Building Bazley's bound for ¹A₁, ³B₂ and ¹B₂ in B₃¹³⁺ (isosceles triangle with apex angle 120°, R = 0.6 bohr)

Two electrons move in the continuum around fixed nuclei: B(1) and B(3) are each a distance R from B(2), at an angle of 120°, where R = 0.6. In atomic units Ĥ = h₁ + h₂ + 1/r₁₂, with h = −∇²/2 − 5/r_B(1) − 5/r_B(2) − 5/r_B(3). Energies omit the nuclear repulsion, 2·25/0.6 + 25/1.0392 ≈ 107.390. The point group is C2v, with B(1) at (0, 0.52, −0.10), B(2) at (0, 0, 0.20) and B(3) at (0, −0.52, −0.10). In each of the sectors ¹A₁ (totally symmetric), ³B₂ (transforming like y) and ¹B₂, the levels are E₀ ≤ E₁ ≤ …, with each multiplet counted once. Which configurations carry the lower bound on E₀?

Bounds are rounded outwards (lower ones down, upper ones up). Gaps and percentages come from the printed numbers.

The states of h below −5.57 are counted by the eigenvalues above 1 of its Birman–Schwinger kernel. Expanding that in 1950 Sturmians, with a bound on the rest, shows that eigenvalue number 29 is at most 0.974, so there are only 28: 12×a₁ + 7×b₂ + 6×b₁ + 3×a₂. Gaussian orbitals |i⟩ approximate those, and 3×b₁ + 3×b₂ + 5×a₁ + a₂ more, marked °, allow for correlation. Bounds on their residuals prove h ≥ Σ eᵢ|i⟩⟨i| − 5.57(1 − P), where P projects on all 40. These are the main ones used below, with their radius about the centre of charge, their mean inverse distance from each kind of centre (which shows where they sit) and their e:

orbital | √⟨r²⟩ | ⟨1/r_B(1)⟩ | ⟨1/r_B(2)⟩ | e
1a₁ | 0.403 | 2.10 | 4.25 | −30.381
1b₂ | 0.581 | 3.15 | 1.79 | −25.326
2a₁ | 0.567 | 2.71 | 3.08 | −22.413
3a₁ | 0.68 | 1.64 | 1.77 | −15.260
4a₁ | 0.90 | 1.26 | 1.50 | −12.541
2b₂ | 0.79 | 1.52 | 1.67 | −12.493
3b₂ | 1.1 | 1.26 | 1.11 | −10.645
9a₁ | 1.6 | 0.78 | 0.82 | −6.988
7b₂ | 1.9 | 0.73 | 0.70 | −6.106
15a₁° | 1.1 | 2.20 | 1.78 | −2.567
10b₂° | 1.2 | 2.14 | 1.40 | −1.705

Without repulsion a configuration has its bare energy, the sum of its e. A state with an electron outside P is only known to lie above −30.381 − 5.57 = −35.951, a ceiling on every bound from these orbitals. Bazley's projection restores part of the repulsion: by Cauchy–Schwarz, 1/r₁₂ is at least the operator that is (Q r₁₂ Q)⁻¹ on a set Q of configurations and 0 elsewhere, so that replacement lowers every level. A bound is set either by an eigenvalue of the matrix inside Q or by something left outside. Q starts from the lowest configuration. Each later step adds the lowest one outside if that holds the bound down, and otherwise the one that gains most at that step. The first few give a certificate: with their bare energies D on a diagonal and a rounded matrix M ≥ Q r₁₂ Q, completing squares in D + M⁻¹ − x leaves as many negative ones as there are eigenvalues below x. That is done with the exact M⁻¹ and shown rounded, without terms under 0.0005, and rounding M and x can leave it a little below the table's row for the same configurations. The conclusions use each table's last row, and not these short certificates.

¹A₁ has 17·18/2 (a₁⊗a₁) + 10·11/2 (b₂⊗b₂) + 9·10/2 (b₁⊗b₁) + 4·5/2 (a₂⊗a₂) = 263 configurations. From above, 256 correlated Gaussians give −58.1879, which leaves 2.5741 to recover from bare (1a₁)².

added to Q | its bare energy | bound set by | E₀ ≥ | recovered
(1a₁)² | −30.381 − 30.381 = −60.762 | Q's matrix | −58.767 | 77.5%
1a₁ 2a₁ | −30.381 − 22.413 = −52.794 | Q's matrix | −58.665 | 81.5%
(1b₂)² | −25.326 − 25.326 = −50.652 | Q's matrix | −58.630 | 82.8%
(2a₁)² | −22.413 − 22.413 = −44.826 | Q's matrix | −58.579 | 84.8%
1a₁ 4a₁ | −30.381 − 12.541 = −42.922 | Q's matrix | −58.547 | 86.0%
1a₁ 15a₁° | −30.381 − 2.567 = −32.948 | Q's matrix | −58.538 | 86.4%
1a₁ 9a₁ | −30.381 − 6.988 = −37.369 | Q's matrix | −58.525 | 86.9%
all 263 |  | Q's matrix | −58.354 | 93.5%

For the first three, with x = −58.635:

rows of M | rows of M⁻¹, to four decimals | diagonal of D + M⁻¹ − x
0.502  −0.135  0.116 | 2.1581  0.4253  −0.2237 | 0.0311
−0.135  0.574  −0.211 | 0.4253  2.0370  0.5299 | 7.8780
0.116  −0.211  0.718 | −0.2237  0.5299  1.5846 | 9.5676

The quadratic form is about 9.568(v₃ − 0.023v₁ + 0.055v₂)² + 7.849(v₂ + 0.056v₁)² + 0.0015v₁². Outside Q nothing is below 1a₁ 3a₁ at −45.641, so E₀ ≥ −58.635, against the table's −58.630.

³B₂ has 17·10 (a₁⊗b₂) + 9·4 (b₁⊗a₂) = 206 configurations. From above, 256 correlated Gaussians give −54.2465, which leaves 1.4605 to recover from bare 1a₁ 1b₂.

added to Q | its bare energy | bound set by | E₀ ≥ | recovered
1a₁ 1b₂ | −30.381 − 25.326 = −55.707 | Q's matrix | −54.421 | 88.1%
1b₂ 2a₁ | −25.326 − 22.413 = −47.739 | Q's matrix | −54.376 | 91.1%
1b₂ 3a₁ | −25.326 − 15.260 = −40.586 | Q's matrix | −54.359 | 92.3%
1a₁ 3b₂ | −30.381 − 10.645 = −41.026 | Q's matrix | −54.347 | 93.1%
2a₁ 2b₂ | −22.413 − 12.493 = −34.906 | Q's matrix | −54.341 | 93.5%
1a₁ 10b₂° | −30.381 − 1.705 = −32.086 | Q's matrix | −54.335 | 93.9%
1a₁ 7b₂ | −30.381 − 6.106 = −36.487 | Q's matrix | −54.329 | 94.4%
all 206 |  | Q's matrix | −54.282 | 97.6%

For the first three, with x = −54.36:

rows of M | rows of M⁻¹, to four decimals | diagonal of D + M⁻¹ − x
0.778  −0.168  −0.107 | 1.3561  0.2334  0.1481 | 0.0091
−0.168  0.926  0.079 | 0.2334  1.1287  −0.0751 | 7.7497
−0.107  0.079  0.855 | 0.1481  −0.0751  1.1951 | 14.9691

The quadratic form is about 14.969(v₃ + 0.010v₁ − 0.005v₂)² + 7.749(v₂ + 0.030v₁)² + 0.0006v₁². Outside Q nothing is below 1a₁ 2b₂ at −42.874, so E₀ ≥ −54.36, against the table's −54.359.

¹B₂ has 17·10 (a₁⊗b₂) + 9·4 (b₁⊗a₂) = 206 configurations. From above, 256 correlated Gaussians give −53.4120, which leaves 2.2950 to recover from bare 1a₁ 1b₂.

added to Q | its bare energy | bound set by | E₀ ≥ | recovered
1a₁ 1b₂ | −30.381 − 25.326 = −55.707 | Q's matrix | −53.871 | 80.0%
1b₂ 2a₁ | −25.326 − 22.413 = −47.739 | Q's matrix | −53.785 | 83.7%
1a₁ 3b₂ | −30.381 − 10.645 = −41.026 | Q's matrix | −53.746 | 85.4%
1b₂ 4a₁ | −25.326 − 12.541 = −37.867 | Q's matrix | −53.724 | 86.4%
1a₁ 10b₂° | −30.381 − 1.705 = −32.086 | Q's matrix | −53.705 | 87.2%
1a₁ 7b₂ | −30.381 − 6.106 = −36.487 | Q's matrix | −53.680 | 88.3%
1b₂ 15a₁° | −25.326 − 2.567 = −27.893 | Q's matrix | −53.667 | 88.9%
all 206 |  | Q's matrix | −53.542 | 94.3%

For the first three, with x = −53.749:

rows of M | rows of M⁻¹, to four decimals | diagonal of D + M⁻¹ − x
0.545  −0.130  −0.118 | 1.9893  0.4739  0.1911 | 0.0313
−0.130  0.528  0.044 | 0.4739  2.0130  −0.0292 | 8.0230
−0.118  0.044  1.119 | 0.1911  −0.0292  0.9150 | 13.6380

The quadratic form is about 13.638(v₃ + 0.014v₁ − 0.002v₂)² + 8.023(v₂ + 0.059v₁)² + 0.0006v₁². Outside Q nothing is below 1a₁ 2b₂ at −42.874, so E₀ ≥ −53.749, against the table's −53.746.

Taking out of the full Q every configuration with an orbital of one symmetry lowers the bounds by:

orbitals | ¹A₁ | ³B₂ | ¹B₂
a₁ | 2.408 (to bare (1a₁)²) | 1.425 (to bare 1a₁ 1b₂) | 2.165 (to bare 1a₁ 1b₂)
b₂ | 0.100 | 1.425 (to bare 1a₁ 1b₂) | 2.165 (to bare 1a₁ 1b₂)
b₁ | 0.031 | 0.004 | 0.022
a₂ | 0.003 | 0.004 | 0.022

The full bounds took 28 s. In the vector that attains each (uncertified), the slack comes from the projected repulsion and from replacing h by e. Those two parts reach from the unrounded bound up to that vector's own true energy, and so need not add up to the gap to the Gaussians' upper bound. That gap is also given relative to the ionization energy (the ion's ground energy, from a separate trial function, less this level's upper bound: −30.367 + 58.187 = 27.820 for ¹A₁, −30.367 + 54.246 = 23.879 for ³B₂, −30.367 + 53.412 = 23.045 for ¹B₂).

sector | leading weights | true − projected repulsion | ⟨h₁ + h₂⟩ − bare | gap
¹A₁ | (1a₁)² 0.990, 1a₁ 2a₁ 0.0056, (1b₂)² 0.0019 | 2.4633 − 2.3122 = 0.1511 | 0.0279 | 0.1661 (0.60%)
³B₂ | 1a₁ 1b₂ 0.998, 1b₂ 2a₁ 0.0014, 1b₂ 3a₁ 0.00014 | 1.4198 − 1.4063 = 0.0135 | 0.0237 | 0.0355 (0.15%)
¹B₂ | 1a₁ 1b₂ 0.993, 1b₂ 2a₁ 0.0053, 1a₁ 3b₂ 0.00062 | 2.2070 − 2.0935 = 0.1135 | 0.0263 | 0.1300 (0.56%)